One electron on the bare nuclei of C₃H₄BNO₃ (SMILES OB(O)c1ncco1)

The 12 nuclei of C₃H₄BNO₃ are fixed by this idealized Z-matrix, in bohr and degrees:
O1
B2 O1 2.75
O3 B2 2.75 O1 120
C4 B2 2.95 O1 120 O3 180
N5 C4 2.55 B2 124 O1 0
C6 N5 2.55 C4 103 B2 180
C7 C6 2.6 N5 109 C4 0
O8 C7 2.45 C6 108 N5 0
H9 O1 1.85 B2 105 O3 90
H10 O3 1.85 B2 105 O1 −90
H11 C6 2.05 N5 124 C4 180
H12 C7 2.05 C6 127 N5 180
One nonrelativistic electron in ℝ³ has H = −½Δ − Σ Zᵢ/rᵢ in atomic units. We enclose the deepest levels of this ion, C₃H₄BNO₃⁵⁷⁺.

Bounds are rounded outwards (lower ones down, upper ones up). Percentages come from the printed numbers.

Near a nucleus Z, the other 11 attract by Φ + U₁ + U₂ + …, where the multipole Uₗ has the angular mean square (Mₗrˡ)²/(2l+1), so M₁ is the field. Its 1s level should be near e = −Z²/2 − Φ. Distances are shown rounded, but all sums use them unrounded.
O1: Φ = 5/2.75 + 8/4.76 + 6/4.94 + 7/5.76 + 6/8.22 + 6/8.88 + 8/7.22 + 1/1.85 + 1/5.48 + 1/9.81 + 1/10.9 ≈ 9.359, so e ≈ −41.359. The fields, 0.66 from B2, 0.35 from O3, 0.29 from H9, 0.25 from C4 and 7 more, combine to M₁ = 1.57; M₂ = 0.294 and M₃ = 0.153.
O3: Φ = 8/4.76 + 5/2.75 + 6/4.94 + 7/7.30 + 6/8.89 + 6/8.10 + 8/5.69 + 1/5.48 + 1/1.85 + 1/10.9 + 1/9.64 ≈ 9.411, so e ≈ −41.411. The fields, 0.66 from B2, 0.35 from O1, 0.29 from H10, 0.25 from O8 and 7 more, combine to M₁ = 1.57; M₂ = 0.290 and M₃ = 0.153.
O8: Φ = 8/7.22 + 5/4.78 + 8/5.69 + 6/2.48 + 7/4.19 + 6/4.09 + 6/2.45 + 1/7.87 + 1/6.23 + 1/6.07 + 1/3.996 ≈ 12.268, so e ≈ −44.268. The fields, 1.0 from C7, 0.98 from C4, 0.40 from N5, 0.36 from C6 and 7 more, combine to M₁ = 1.98; M₂ = 0.586 and M₃ = 0.265.

Cutting space into disjoint balls and their exterior, with Neumann conditions, lowers every level. For a nucleus alone in a ball of radius d, the slopes of hydrogen's regular s and p solutions at Zd give floors, in units of Z²: O (d = 0.7) has its first two levels above −0.503×64 and −0.181×64; N (d = 0.7) has no level under −0.508×49; C (d = 0.7) has no level under −0.522×36; B (d = 0.8) has no level under −0.53×25; H (d = 0.5) has no level under −3.056. In N5's ball the others attract by at most Σ Z/(distance − 0.7) ≈ 8/5.06 + 5/4.16 + 8/6.60 + 2×6/1.85 + 6/3.49 + 8/3.49 + 1/5.59 + 1/7.25 + 1/3.37 + 1/5.48, which rounds up to 15.3. The exterior's potential is harmonic, so it is lowest on some ball's surface. For each ball, here are that attraction, the floors under its first two levels, and the floor under the potential on its surface.
ball | others | first | second | surface
O1 | 11.3 | −43.5 | −22.9 | −22.8
B2 | 17.7 | −31.0 | – | −24.0
O3 | 11.4 | −43.6 | −23.0 | −22.9
C4 | 18.8 | −37.6 | – | −27.4
N5 | 15.3 | −40.2 | – | −25.3
C6 | 15.3 | −34.1 | – | −23.9
C7 | 15.8 | −34.6 | – | −24.4
O8 | 15.5 | −47.7 | −27.1 | −27.0
H10 (the worst H) | 14.5 | −17.6 | – | −16.5
So at most 3 levels lie under ρ = −40.2, set by N5's first level, and the ground energy is at least −47.7, against −1682 for the united atom. The balls tried give no ρ a full hartree above the 1s levels of B, C and N, so those aren't enclosed.

With that count, Temple's lower bound lies about σ²/(−40.2 − e) under the energy of a trial function with variance σ². A plain 1s has σ² ≈ M₁²/Z² + 9M₂²/2Z⁴ + 45M₃²/Z⁶. The factor 1 + Σ Uₗ(1/(lZ²) + r/((l+1)Z)), over l ≤ L, cancels those multipoles and gains about 9M₁²/4Z⁴ + 15M₂²/2Z⁶ + 525M₃²/8Z⁸.
O1: σ² ≈ 1.57²/64 + 0.294²/910 + 0.153²/5825 ≈ 0.039, and with every remainder bounded it is at most 0.039, costing 0.039/1.16 = 0.034. Polarizing gains 0.0014 + 2.5×10⁻⁶ + 9.2×10⁻⁸, and leaves σ² ≤ 0.00016, 2.0×10⁻⁵, 1.5×10⁻⁵ for L = 1, 2, 3.
O3: σ² ≈ 1.57²/64 + 0.290²/910 + 0.153²/5825 ≈ 0.039, and with every remainder bounded it is at most 0.039, costing 0.039/1.21 = 0.032. Polarizing gains 0.0014 + 2.4×10⁻⁶ + 9.2×10⁻⁸, and leaves σ² ≤ 0.00016, 2.0×10⁻⁵, 1.5×10⁻⁵ for L = 1, 2, 3.
O8: σ² ≈ 1.98²/64 + 0.586²/910 + 0.265²/5825 ≈ 0.062, and with every remainder bounded it is at most 0.062, costing 0.062/4.07 = 0.015. Polarizing gains 0.0022 + 9.8×10⁻⁶ + 2.7×10⁻⁷, and leaves σ² ≤ 0.00047, 5.1×10⁻⁵, 3.6×10⁻⁵ for L = 1, 2, 3.

Lehmann's method treats the 3 functions together: if (H−λ)(H−ρ) is negative on the span of m of them, m levels lie between λ and ρ. Terms between sites are bounded by Cauchy–Schwarz. This and Ritz's upper bounds take 0.4 s of interval arithmetic. The table has each level's enclosure without polarization, its widths before rounding as L grows, and the best enclosure.
level | near | L=0 | widths at L=1, 2, 3 | best | width/Φ
1 | O8 | [−44.284, −44.268] | 0.0001, 1×10⁻⁵, 8×10⁻⁶ | [−44.270334, −44.270326] | 7×10⁻⁵%
2 | O3 | [−41.444, −41.411] | 0.0001, 1×10⁻⁵, 1×10⁻⁵ | [−41.41260, −41.41258] | 0.0002%
3 | O1 | [−41.392, −41.358] | 0.0001, 2×10⁻⁵, 1×10⁻⁵ | [−41.35997, −41.35995] | 0.0002%

The O levels spread over at least 2.91, from O8 up to O1. To more digits O8's e is in [−44.2681711, −44.2681710], so level 1 lies between 0.00215 and 0.00217 below it. The balls' −47.7 was 7.7% too low.